Diffusion coefficient of an exclusion process with neighbour-dependent hopping

Each site of an infinite chain is empty (0) or holds a particle (1). Strings of adjacent sites change at these rates:
0100 ⇌ 0010: 4 both ways
0101 ⇌ 0011: 1 both ways
1100 ⇌ 1010: 1 both ways
1101 ⇌ 1011: 1 both ways
In equilibrium the sites are independent, and 0, 1 have probabilities 1/4, 3/4. Particles are conserved, so there is no gap: if nothing else is conserved, hydrodynamics predicts that a wave of small wave number k relaxes at the rate Dk². Bound the Green–Kubo coefficient D.

Bounds are rounded outwards (lower ones down, upper ones up). Percentages come from the printed bounds, and the one after “at least” is rounded down.

The density is 3/4, and the particle number's variance per site is χ = 3/16. By the Varadhan–Spohn formula, Dχ is the infimum of ΣPc(d + δG)². The sum is over the forward moves, of probability P, rate c and particle displacement d, and δG is the change in any weighted count G of local patterns. G = 0 gives Dχ ≤ (3/256)(4) + (9/256) + (9/256) + (27/256) = 57/256, so D ≤ 19/16.

Upper bounds. Let N count a pattern, with * for any site. Scaling one count optimally removes b²/A, where b = ΣPc·d·δG and A = ΣPc·δG². For G = N(1*11) − N(11*1), the flux Pc, in units of 1/65536, splits by (d, δG) as (1, −1): 1890, (1, 0): 9219, (1, 1): 2484, (1, 2): 999. The distinct gains from a pattern of up to 4 sites that contains no 0, alone or less its mirror image:
G | b | A | D ≤
N(1*11) | 81/4096 | 351/4096 | 1.164
N(1*11) − N(11*1) | 81/2048 | 0.1277 | 1.123

Lower bounds. Take other reversible rates a, of either sign, on the same moves, such that forward minus backward rates in a window equal h(window less its last site) − h(window less its first). Then ΣPa·δG = 0 for every G, and Cauchy–Schwarz gives Dχ ≥ (ΣPad)²/Σ(Pa²/c).
With each rule padded to 4 sites, take a = 5 for 0100→0010, 4 for 0101→0011, 4 for 1100→1010, 3 for 1101→1011. Then h = 5[*1*] − [*11] + [1*1] − [11*], where brackets test a pattern. So Dχ ≥ (21/32)²/(2199/1024), and D ≥ 784/733.
With each rule padded to 6 sites, take a = 20 for 001000→000100, 17 for 001001→000101, 17 for 101000→100100, 14 for 101001→100101, 11 for 001010→000110, 12 for 001011→000111, 8 for 101010→100110, 9 for 101011→100111, 11 for 011000→010100, 8 for 011001→010101, 12 for 111000→110100, 9 for 111001→110101, 6 for 011010→010110, 7 for 011011→010111, 7 for 111010→110110, 8 for 111011→110111. Then h = 20[**1**] − 3[**1*1] − 9[**11*] + 4[**111] + 3[*1**1] + 6[*1*1*] − 4[*1*11] − 9[*11**] + 4[*111*] + 3[1**1*] − 3[1*1**] − 4[11*1*] + 4[111**]. So Dχ ≥ (105/64)²/(107835/8192), and D ≥ 1.090.

Optimizing over all patterns, or all such rates, within a window:
sites | independent choices of a | D ≥ | D ≤ | seconds
2 | – | – | 1.188 | <0.01
3 | – | – | 1.188 | <0.01
4 | 2 | 1.0697 | 1.1222 | <0.01
5 | – | – | 1.1173 | 0.01
6 | 4 | 1.090 | 1.1153 | 0.05
7 | – | – | 1.1149 | 0.2
8 | 10 | 1.1102 | 1.1147 | 0.8
10 | 32 | 1.1128 | – | 1

So 1.1128 ≤ D ≤ 1.1147, a width of 0.17% of the upper bound. The uncorrelated estimate G = 0 is too high by at least 6.5%. With the same rates at other densities (a on 8 sites, G on 7):
density | bound from G = 0 | D ≥ | D ≤
1/4 | 2.688 | 2.571 | 2.589
1/2 | 1.750 | 1.577 | 1.596
9/10 | 1.030 | 1.014 | 1.016
27/28 | 1.004 | 1.001 | 1.002